Sums of squares for the gap of a 5-state chain with a matrix-product ground state

On an infinite chain with the states |0⟩, |1⟩, |2⟩, |3⟩, |4⟩, Ω has amplitudes ⋯A(s₁)A(s₂)⋯, where
A(0) = [[0,0,0], [0,0,0], [0,0,1]]
A(1) = [[0,1,0], [0,0,−1], [−1,0,0]]
A(2) = [[0,0,0], [1,0,0], [0,−1,0]]
A(3) = [[0,0,1], [0,0,0], [0,0,0]]
A(4) = [[1,0,0], [0,1,0], [0,0,0]]
In H = Σhᵢ, each h projects 2 adjacent sites on the kernel of their density matrix in Ω. Bound the bulk gap Δ.

All bounds are rounded outwards (lower ones down, upper ones up). The percentage width comes from the printed bounds, as does the factor after “at least”, which is rounded down.

The entries of A(s₁)A(s₂) give the 2-site states that occur in Ω:
(1,1): |12⟩ − |31⟩ + |44⟩
(1,2): |14⟩ − |32⟩ + |41⟩
(1,3): −|11⟩ + |30⟩ + |43⟩
(2,1): |11⟩ + |24⟩ + |42⟩
(2,2): |12⟩ + |21⟩ + |44⟩
(2,3): −|10⟩ + |23⟩ − |41⟩
(3,1): −|01⟩ − |14⟩ − |22⟩
(3,2): −|02⟩ − |11⟩ − |24⟩
(3,3): |00⟩ − |13⟩ + |21⟩
They span 9 of 25 dimensions. Products of length 2 span all 3×3 matrices and 3 sites have exactly 9 zero-energy states. So on any longer stretch those differ only by their end indices, and Ω is the infinite chain's only one. The range of h, split into the parts P that it does not mix, is the orthogonal complement, spanned by these orthogonal vectors (squared norms in brackets):
P₁: φ₁ = |03⟩ (1); φ₂ = |04⟩ (1); φ₃ = |20⟩ (1); φ₄ = |33⟩ (1); φ₅ = |34⟩ (1); φ₆ = |40⟩ (1)
P₂: φ₇ = |00⟩ + |13⟩ (2); φ₈ = |12⟩ − |44⟩ (2); φ₉ = |00⟩ + |12⟩ − |13⟩ − 2|21⟩ + 2|31⟩ + |44⟩ (12)
P₃: φ₁₀ = |01⟩ − |22⟩ (2); φ₁₁ = |10⟩ + |23⟩ (2); φ₁₂ = |01⟩ − 2|14⟩ + |22⟩ − 2|32⟩ (10); φ₁₃ = 2|01⟩ − 5|10⟩ − 4|14⟩ + 2|22⟩ + 5|23⟩ + 6|32⟩ + 10|41⟩ (210)
P₄: φ₁₄ = |30⟩ − |43⟩ (2); φ₁₅ = |02⟩ − |24⟩ + |42⟩ (3); φ₁₆ = 2|02⟩ − 6|11⟩ + 4|24⟩ − 3|30⟩ + 2|42⟩ − 3|43⟩ (78)

The transfer map E(X) = ΣA(s)XA(s)ᵀ is [[1,1,1], [1,1,1], [1,1,1]] on X₁₁,X₂₂,X₃₃ and [[1,−1,0], [−1,0,1], [−1,0,0]] on X₁₂,X₂₃,X₃₁ (likewise transposed). From x²(x − 3)(x³ − x² − x − 1)² = 0 its top eigenvalue is λ = 3, with left eigenvector L = diag(1, 1, 1) and right R = diag(1, 1, 1). The next in modulus is 1.839, so the correlation length is 2.04.

Upper bound. Superpose, with phases zˣ = e^(ikx), the states in which site x has B in place of A, where B(0) = e₁₃, B(1) = −3e₁₁ − 2e₃₃, B(2) = −e₁₂ + 4e₃₁, B(3) = 0, B(4) = −2e₂₁ + e₃₂ in matrix units eᵢⱼ. A term of H feels only the copies with B under it, and each φ with N ≠ 0 contributes:
φ | N = ⟨φ|BA + zAB⟩ | tr(N†LNR)/‖φ‖²
φ₂ | ze₃₂ | 1
φ₃ | ze₂₃ | 1
φ₅ | ze₁₂ | 1
φ₆ | ze₁₃ | 1
φ₇ | −2e₁₃ | 2
φ₈ | (2−2z)e₂₁ + (1+z)e₃₂ | 5 − 3 cos k
φ₉ | (2−4z)e₁₃ − 2e₂₁ + (−5+z)e₃₂ | 25/6 − (13/6) cos k
φ₁₀ | ze₂₂ − 2ze₃₃ | 5/2
φ₁₁ | (2−z)e₃₃ | 5/2 − 2 cos k
φ₁₂ | (4−4z)e₁₁ + ze₂₂ − 2ze₃₃ | 37/10 − (16/5) cos k
φ₁₃ | (8+2z)e₁₁ + (−20+2z)e₂₂ + (20+z)e₃₃ | 291/70 − (4/105) cos k
φ₁₄ | 2e₂₃ | 2
φ₁₅ | −ze₁₂ + (−3+2z)e₃₁ | 14/3 − 4 cos k
φ₁₆ | (12−2z)e₁₂ + (6−12z)e₂₃ + (6−2z)e₃₁ | 184/39 − (36/13) cos k
The sum 21517/546 − (9377/546) cos k, over λ²tr(LR) = 27, is the energy per site: 6070/7371 at k = 0. Copies 0,1,2,3 sites apart overlap by 4, 28/27, 85/81, 2/3, and the Fourier sum of all overlaps is the squared norm per site, 724/63. So Δ ≤ 0.0717. The single mode Σₓe^(ikx)(Oₓ − ⟨O⟩)Ω with O = |1⟩⟨4| and k = 0 gives 197/468. Optimizing B on 1, 2, 3 sites (36, 180, 900 parameters, 5 s) gives Δ ≤ 0.0671, 0.0547, 0.0535 at k = 0.

Lower bounds. Let εₘ be the least nonzero level of m consecutive terms with open ends. Terms more than 1 apart commute, so their products are ≥ 0, and ‖h‖ ≤ 1. Squaring the block and adding its translates, as Knabe did, then gives Δ ≥ (mεₘ − 1)/(m − 1), which no length below makes positive. More flexibly, a semidefinite program makes Σᵢⱼhᵢhⱼ/(m − |i − j|) − γΣhᵢ/m + Y⊗1 − 1⊗Y ≥ 0 on the block, where Y acts on the excited states of m − 1 terms, within each class of strings that they connect. Over all translates Y cancels and only distant products are missing, so H² ≥ γH and Δ ≥ γ.
m | largest matrix | εₘ ≥ | unknowns in Y | γ | seconds
2 | 39 | 0.1390 | 28 | fails (≈ −0.50) | 0.07
3 | 204 | 0.1166 | 1936 | 0.0105 | 5

What mattered at m = 3. Each version of that inequality is limited by a worst block state (uncertified), whose products at distance 0, 1, … add up to about the best γ, in units of its energy. With Y = 0 it has 28, 52, 20% of its energy on successive terms, whereas Y forces equal shares.
version | % of its energy in the leading parts of h | products by distance | γ
Y = 0 | P₃: 29, P₁: 28, P₂: 28, P₄: 15 | 1.000, −1.325, 0.050 | none
no products beyond distance 1 | P₃: 50, P₁: 24, P₂: 14, P₄: 12 | 1.000, −1.274 | none
full | P₃: 32, P₁: 28, P₂: 23, P₄: 17 | 1.0000, −1.0708, 0.0814 | 0.0105
The best trial state puts 29, 26, 29, 16% of its energy in P₁, P₂, P₃, P₄.

So 0.0105 ≤ Δ ≤ 0.0535, a width of 80% of the upper bound. The level ε₃ exceeds Δ by a factor of at least 2.1. A ring of 6 sites has gap 0.0512 (uncertified).